Four polarized electrons on a sphere around a monopole

Four polarized electrons move on a continuous sphere of radius R = 1 bohr, pierced evenly by six flux quanta (all Landau levels, no Zeeman term). In units of R and ħ²/mR², and with kinetic momenta π, H = Σ½πᵢ² + ΣV over six pairs, with V = 1/r along the chord r. E is the lowest level with L = 3.

Bounds are rounded outwards (lower ones down, upper ones up). Gaps come from the printed numbers.

Shells l = 3, 4, 5, 6, … have energies 1.5, 5.5, 10.5, 16.5, … This symmetry first occurs in the configuration (3)⁴, and has 1, 4, 7, 4, 6, 16, 3, … multiplets at kinetic energies 6, 10, 14, 15, 18, 19, 21, … So r ≤ 2 gives E ≥ 6 + 6 × 0.5 = 9.

In Legendre polynomials 1/r = ΣPₖ and r = 4/3 − (4/5)P₁ − (4/21)P₂ − (4/45)P₃ − (4/77)P₄ − … By exchange symmetry and angular momentum J, that state and the first of some other symmetries have these numbers of pairs.
pair | J | ⟨1/r⟩ = ⟨P₀⟩ + ⟨P₁⟩ + … | ⟨r⟩ | L = 3 | L = 2 | L = 4 | L = 0
(3)², antisymmetric | 1 | 1 − 11/16 + 5/16 − 1/12 + 1/132 + … = 315/572 | 119/65 | 9/14 | 12/7 | 17/14 | 3/7
(3)², antisymmetric | 3 | 1 − 3/8 − 5/72 + 1/12 − 1/132 + … = 1615/2574 | 1.6397 | 3 | 5/3 | 5/3 | 4
(3)², antisymmetric | 5 | 1 + 3/16 − 25/144 − 1/12 − 17/1452 + … ≈ 0.91833 | 1.2244 | 33/14 | 55/21 | 131/42 | 11/7
For L = 3, first order is 6 + 1 × (0.3540 + 1.8823 + 2.1646), so E ≤ 10.401. Bazley's V ≥ Π(ΠV⁻¹Π)⁻¹Π, with Π projecting on this configuration, puts 1/⟨r⟩ for ⟨1/r⟩, giving 6 + 1 × (0.3511 + 1.8296 + 1.9251) ≈ 10.106, but the untouched levels start at 10, so only that much is proved.

Projecting V + c on all products under a kinetic cut leaves the others above cut − 6c. For example 1/(V + 3.6) ≈ 0.223 − 0.0353P₁ − 0.0256P₂ − 0.0196P₃ − … Against Rayleigh–Ritz there, relative to the Coulomb shift 4.36:
cut | multiplets | c | lower | upper | gap | time
14 | 5 | 0.6 | 10.290 | 10.375 | 1.9% | 30 ms
19 | 22 | 1.4 | 10.335 | 10.365 | 0.69% | 0.098 s
25 | 69 | 2.4 | 10.350 | 10.362 | 0.28% | 0.41 s
32 | 147 | 3.6 | 10.3543 | 10.3603 | 0.14% | 1.4 s
At the last cut c = 0 would give 10.3462. Altogether 10.3543 ≤ E ≤ 10.3603. In the trial state's main configurations, the projected (and trial) state has weight 0.993 (0.993) in (3)⁴, 0.006 (0.006) in (3)³(4) and 0.001 (0.001) in (3)²(4)², and its pairs average P₁ ≈ −0.201 (−0.201), P₂ ≈ −0.080 (−0.080) and P₃ ≈ 0.006 (0.006).

The same method encloses those other symmetries' lowest levels.
symmetry | first in | first order | lowest level | against E
L = 2 | (3)⁴ | 6 + 1 × (0.9441 + 1.0457 + 2.4052) ≈ 10.395 | [10.356, 10.367] | order undecided
L = 4 | (3)⁴ | 6 + 1 × (0.6687 + 1.0457 + 2.8643) ≈ 10.579 | [10.514, 10.526] | 0.1537 to 0.1717 above
L = 0 | (3)⁴ | 6 + 1 × (0.2360 + 2.5097 + 1.4431) ≈ 10.189 | [10.1565, 10.1624] | 0.1919 to 0.2038 below